Casimir bounds for a Heisenberg magnet in a field on an infinite decorated chain of three sites per cell

Site i has spin sᵢ and spin vector Sᵢ (ħ = 1). H is the sum of h over all shifts of the site numbers by multiples of 3. Enclose the ground-state energy per cell, e₀, for
  (a) h = 3S₁·S₂ + S₁·S₃ + S₁·S₅ + S₂·S₃ + S₂·S₄ − (5/2)(S₁ᶻ + S₂ᶻ + S₃ᶻ), with all spins 1/2
  (b) h = S₁·S₂ + 3S₁·S₃ + 2S₁·S₅ + 3S₂·S₃ + 2S₂·S₄ − 6(S₁ᶻ + S₂ᶻ + S₃ᶻ), with spin 1/2 on sites 1 and 2; 3/2 on site 3

(a) Giving each term its own lowest eigenvalue, e₀ ≥ −9. Larger blocks can do better, and the addition of angular momenta solves some of them. Translates of a term count as the same term.

If the spins of two groups of sites add up to p ≥ q, the scalar product of their spin vectors is at least −q(p + 1). Two groups of sites whose spins add up to p and q have, at total spin S, a scalar product of at least [S(S+1) − p(p+1) − q(q+1)]/2. When a block's field μ equals one of its allowed values of S, S(S+1)/2 − μS is least there. Allowing single bonds to take shares of the field, write h as the sum of the left sides in
  (1/2)(−S₃ᶻ) ≥ −1/4
  S₄·S₂ − (S₂ + S₄)ᶻ ≥ (2 − 2·(3/4))/2 − 1 = −3/4
  3S₁·S₂ ≥ −3·(1/2)·(3/2) = −9/4
  S₁·S₃ − (S₁ + S₃)ᶻ ≥ −3/4
  (1/2)S₁·S₅ ≥ −(1/2)·(1/2)·(3/2) = −3/8
  (1/2)[S₁·S₅ − (S₁ + S₅)ᶻ] ≥ (1/2)[(2 − 2·(3/4))/2 − 1] = −3/8
  S₂·S₃ − (S₂ + S₃)ᶻ ≥ −3/4
The shared terms add up: −1/2 − 1 − 1 = −5/2 for S₃ᶻ; −1 − 1 − 1/2 = −5/2 for S₁ᶻ; −1 − 1/2 − 1 = −5/2 for S₂ᶻ; 1/2 + 1/2 = 1 for S₁·S₅. So e₀ ≥ −11/2 = −5.5.

Allowing stars (a site with some of its neighbours), write h as the sum of the left sides in
  (1/3)S₁·S₂ ≥ −(1/3)·(1/2)·(3/2) = −1/4
  (2/3)[S₁·(S₂ + S₃) − (3/2)(S₁ + S₂ + S₃)ᶻ] ≥ (2/3)[(15/4 − 3/4 − 2)/2 − 9/4] = −7/6
  (2/3)S₄·(S₂ + S₅ + S₈) ≥ −(2/3)·(1/2)·(5/2) = −5/6
  (1/3)S₄·(S₂ + S₅ + S₆ + S₈) ≥ −(1/3)·(1/2)·3 = −1/2
  S₂·(S₁ + S₃) − (3/2)(S₁ + S₂ + S₃)ᶻ ≥ (15/4 − 3/4 − 2)/2 − 9/4 = −7/4
Here 1/3 + 2/3 + 2/3 + 1/3 + 1 = 3 for S₁·S₂; 2/3 + 1/3 = 1 for S₁·S₃, S₂·S₄, S₁·S₅; −(2/3)·(3/2) − 1·(3/2) = −5/2 for S₁ᶻ, S₂ᶻ, S₃ᶻ. So e₀ ≥ −9/2 = −4.5.

Over all pairs of a group with total spin S, Σ Sᵢ·Sⱼ = [S(S+1) − Σ sᵢ(sᵢ+1)]/2. Allowing fully connected groups, write h as the sum of the left sides in
  −S₃ᶻ ≥ −1/2
  S₁·S₂ − (S₁ + S₂)ᶻ ≥ −3/4
  S₄·(S₂ + S₅ + S₈) ≥ −(1/2)·(5/2) = −5/4
  S₁·S₂ + S₁·S₃ + S₂·S₃ − (3/2)(S₁ + S₂ + S₃)ᶻ ≥ (15/4 − 3·(3/4))/2 − 9/4 = −3/2
Here −1 − 1·(3/2) = −5/2 for S₃ᶻ, S₁ᶻ, S₂ᶻ; 1 + 1 + 1 = 3 for S₁·S₂. So e₀ ≥ −4. Allowing bipartite blocks (two groups with every bond between them) gains nothing.

For an upper bound, take the state, repeated every three sites, with
  the singlet S₁·S₂ = −3/4
  S₃ᶻ = 1/2
A bond between separate factors of the state gives ⟨Sᵢᶻ⟩⟨Sⱼᶻ⟩. This gives ⟨h⟩ = 3·(−3/4) − (5/2)·(1/2) = −7/2 = −3.5.

Hence −4 ≤ e₀ ≤ −3.5, a gap of 14% of the trial energy's depth below the spectrum's mean (at 0). A ring of 12 sites gives −3.651 (uncertified).

(b) Term by term, e₀ ≥ −105/4.

Allowing single bonds to take shares of the field, write h as the sum of the left sides in
  2[S₄·S₂ − (S₂ + S₄)ᶻ] ≥ 2[(2 − 2·(3/4))/2 − 1] = −3/2
  S₁·S₂ ≥ −(1/2)·(3/2) = −3/4
  (3/2)S₁·S₃ ≥ −(3/2)·(1/2)·(5/2) = −15/8
  (3/2)[S₁·S₃ − 2(S₁ + S₃)ᶻ] ≥ (3/2)[(6 − 3/4 − 15/4)/2 − 4] = −39/8
  S₁·S₅ ≥ −3/4
  S₁·S₅ − (S₁ + S₅)ᶻ ≥ −3/4
  (3/2)S₂·S₃ ≥ −15/8
  (3/2)[S₂·S₃ − 2(S₂ + S₃)ᶻ] ≥ −39/8
Here −2 − (3/2)·2 − 1 = −6 for S₁ᶻ; −2 − 1 − (3/2)·2 = −6 for S₂ᶻ; 3/2 + 3/2 = 3 for S₁·S₃, S₂·S₃; −(3/2)·2 − (3/2)·2 = −6 for S₃ᶻ; 1 + 1 = 2 for S₁·S₅. So e₀ ≥ −69/4 = −17.25.

Allowing stars, write h as the sum of the left sides in
  S₄·(S₂ + S₈) ≥ −(1/2)·2 = −1
  S₄·(S₂ + S₅ + S₈) ≥ −5/4
  (3/2)[S₃·(S₁ + S₂) − (3/2)(S₁ + S₂ + S₃)ᶻ] ≥ (3/2)[(15/4 − 15/4 − 2)/2 − 9/4] = −39/8
  (3/2)[S₃·(S₁ + S₂) − (5/2)(S₁ + S₂ + S₃)ᶻ] ≥ (3/2)[(35/4 − 15/4 − 2)/2 − 25/4] = −57/8
Here 1 + 1 = 2 for S₂·S₄, S₁·S₅; 3/2 + 3/2 = 3 for S₁·S₃, S₂·S₃; −(3/2)·(3/2) − (3/2)·(5/2) = −6 for S₃ᶻ, S₁ᶻ, S₂ᶻ. So e₀ ≥ −57/4 = −14.25.

Allowing fully connected groups, write h as the sum of the left sides in
  2S₄·(S₂ + S₈) ≥ −2·(1/2)·2 = −2
  (3/2)[S₃·(S₁ + S₂) − (3/2)(S₁ + S₂ + S₃)ᶻ] ≥ −39/8
  (1/2)[S₃·(S₁ + S₂) − (5/2)(S₁ + S₂ + S₃)ᶻ] ≥ (1/2)[(35/4 − 15/4 − 2)/2 − 25/4] = −19/8
  S₁·S₂ + S₁·S₃ + S₂·S₃ − (5/2)(S₁ + S₂ + S₃)ᶻ ≥ (35/4 − 2·(3/4) − 15/4)/2 − 25/4 = −9/2
Here 3/2 + 1/2 + 1 = 3 for S₁·S₃, S₂·S₃; −(3/2)·(3/2) − (1/2)·(5/2) − 1·(5/2) = −6 for S₃ᶻ, S₁ᶻ, S₂ᶻ. So e₀ ≥ −55/4 = −13.75. Allowing bipartite blocks gains nothing.

For an upper bound, take the state, repeated every three sites, with
  S₄ and S₂ + S₆ (spin 2) coupled to spin 3/2 up, with scalar product −3/2 and ⟨S₂ᶻ⟩ = 9/20, ⟨S₄ᶻ⟩ = −3/10, ⟨S₆ᶻ⟩ = 27/20
In a group of sites at its largest spin p, Sᵢ acts as sᵢ/p times the group's spin, and an inner bond gives sᵢsⱼ. The moments follow from a rule: if spins p and q are coupled to total spin S with Sᶻ = S, the first has the mean z component [S(S+1) + p(p+1) − q(q+1)]/(2S + 2). This gives ⟨h⟩ = (−3/10)·(9/20) + 3·(−9/8) + 2·(−3/10)·(9/20) + 3·(9/20)·(27/20) + 2·(−3/8) − 6·(3/2) = −11.7075.

Hence −13.75 ≤ e₀ ≤ −11.7075, a gap of 17% of the trial energy's depth below the spectrum's mean (at 0). A ring of 9 sites gives −12.102.